Lowest level of a polyomino of 16 squares with free and repulsive walls

· · · · · A · ·
· · · · · B · ·
C D E F G H I J
· K L M N · · ·
· · O P · · · ·

In the union of these 16 unit squares, a particle has the energy ∫|∇ψ|² + ∮αψ², so that ∂ψ/∂n + αψ = 0 on the boundary. Here α = 5 along the bottom of C, the bottom of N and the right of AB; and α = 0 (free, or Neumann) on every other wall. Bound the lowest eigenvalue λ, in the continuum. Also bound s = ∫ψ² over the walls with α = 5, for the normalized ground state.

Bounds are rounded outwards (lower ones down, upper ones up). Gaps and the bounds on s come from the printed numbers.

A constant ψ gives λ ≤ (5×4)/16 = 5/4. Along a straight run of squares, the energy per unit probability is at least the lowest level of an interval with the same length and end coefficients.

direction | runs | length | α at the ends | level ≥
along x | A, B | 1 | 0, 5 | 1.726
along x | CDEFGHIJ | 8 | 0, 0 | 0
along x | KLMN | 4 | 0, 0 | 0
along x | OP | 2 | 0, 0 | 0
along y | ABH, ELO, FMP | 3 | 0, 0 | 0
along y | C | 1 | 0, 5 | 1.726
along y | DK | 2 | 0, 0 | 0
along y | GN | 2 | 0, 5 | 0.510
along y | I, J | 1 | 0, 0 | 0

No square's two runs are cheaper than D's, so slicing gives only λ ≥ 0.

From above, try a piecewise bilinear ψ with these corner values:

 ·  ·  ·  ·  ·  1  1  ·  ·
 ·  ·  ·  ·  ·  3  0  ·  ·
 6  8 13 15 14  9  6 17 19
 0  6 14 15 12 10 12 16 19
 · 14 15 15  7  1  ·  ·  ·
 ·  · 17 15 15  ·  ·  ·  ·

Summed over A to P, ∫|∇ψ|² = (24 + 270 + 208 + 264 + 16 + 34 + 84 + 100 + 424 + 40 + 292 + 4 + 244 + 406 + 16 + 256)/6 = 447 and ∫ψ² = (66 + 864 + 1000 + 3912 + 7318 + 7072 + 4596 + 3124 + 6052 + 11362 + 5536 + 7834 + 5518 + 2224 + 8656 + 6196)/36 = 13555/6. The integral of ψ² is 130/3 where α = 5. So λ ≤ 3982/13555 ≤ 0.2938.

Hersch's method gives each shared edge its own number p, and adds p∫ψ² over that edge to the energy on one side and −p∫ψ² on the other, which changes nothing in total. Each square then separates into intervals with these Robin coefficients at their ends (α at walls), and λ is at least the lowest square's level. The table gives each interval's two coefficients and its ground state, with rounded constants and coordinates measured within the square, and adds up the exact levels, each rounded down.

square | x ends: ground state | y ends: ground state | level ≥
A | (0, 5): cos(1.31x) | (−1.05, 0): cosh(1.24(1−y)) | 1.726 − 1.541 = 0.185
B | (0, 5): cos(1.31x) | (−1.23, 1.05): cosh(1.25(1−y) + 1.2) | 1.726 − 1.557 = 0.169
C | (0, −1.05): cosh(1.24x) | (5, 0): cos(1.31(1−y)) | −1.541 + 1.726 = 0.185
D | (1.05, −0.17): cos(0.733x − 0.96) | (−0.33, 0): cosh(0.608(1−y)) | 0.537 − 0.370 = 0.167
E | (0.17, 0.09): cos(0.503x − 0.33) | (−0.08, 0): cosh(0.287(1−y)) | 0.252 − 0.083 = 0.169
F | (−0.09, 0.19): cos(0.283x + 0.31) | (0.09, 0): cos(0.296(1−y)) | 0.080 + 0.087 = 0.167
G | (−0.19, 0.18): cosh(0.211(1−x) + 1.3) | (0.23, 0): cos(0.462(1−y)) | −0.045 + 0.213 = 0.168
H | (−0.18, −0.45): cosh(0.829x − 0.22) | (0, 1.23): cos(0.926y) | −0.688 + 0.856 = 0.168
I | (0.45, −0.18): cos(0.416x − 0.82) | (0, 0): 1 | 0.173
J | (0.18, 0): cos(0.412(1−x)) | (0, 0): 1 | 0.169
K | (0, −0.12): cosh(0.353x) | (0, 0.33): cos(0.545y) | −0.125 + 0.296 = 0.171
L | (0.12, 0.09): cos(0.454x − 0.26) | (−0.11, 0.08): cosh(0.198(1−y) + 0.43) | 0.206 − 0.040 = 0.166
M | (−0.09, 0.84): cos(0.732x + 0.12) | (−0.26, −0.09): cosh(0.607(1−y) − 0.15) | 0.535 − 0.369 = 0.166
N | (−0.84, 0): cosh(1.07(1−x)) | (5, −0.23): sin(1.15y + 0.23) | −1.137 + 1.316 = 0.179
O | (0, 0.07): cos(0.262x) | (0, 0.11): cos(0.326y) | 0.068 + 0.106 = 0.174
P | (−0.07, 0): cosh(0.268(1−x)) | (0, 0.26): cos(0.489y) | −0.072 + 0.238 = 0.166

Hence λ ≥ 0.166, set by L, M and P. Subdividing tightens this. Each row below uses the optimal p on its grid for the lower bound, and Rayleigh–Ritz with piecewise biquadratic functions for the upper one. Graded parts grow as 1:3:5:… from both ends.

parts per side | numbers p | functions | lower | upper | gap/upper | time
1 | 19 | 91 | 0.170 | 0.231 | 26% | 8 ms
2 equal | 102 | 309 | 0.190 | 0.221 | 14% | 20 ms
4 graded | 460 | 1129 | 0.2059 | 0.2145 | 4.0% | 50 ms
8 graded | 1944 | 4305 | 0.2111 | 0.2135 | 1.1% | 0.2 s
16 graded | 7984 | 16801 | 0.21268 | 0.21328 | 0.28% | 0.9 s

If α = 5 is changed to β, the old ground state shows that the new level is at most 0.21328 + (β − 5)s.

β | lower | upper | hence
2.5 | 0.17603 | 0.17662 | s ≤ 0.0149
4.5 | 0.20728 | 0.20826 | s ≤ 0.0120
5.5 | 0.2166 | 0.2178 | s ≥ 0.00664
7.5 | 0.2295 | 0.2310 | s ≥ 0.00648

The best biquadratic trial state has s = 0.00942, with 48.2% along the bottom of N, 29.9% along the bottom of C and 21.9% along the right of AB.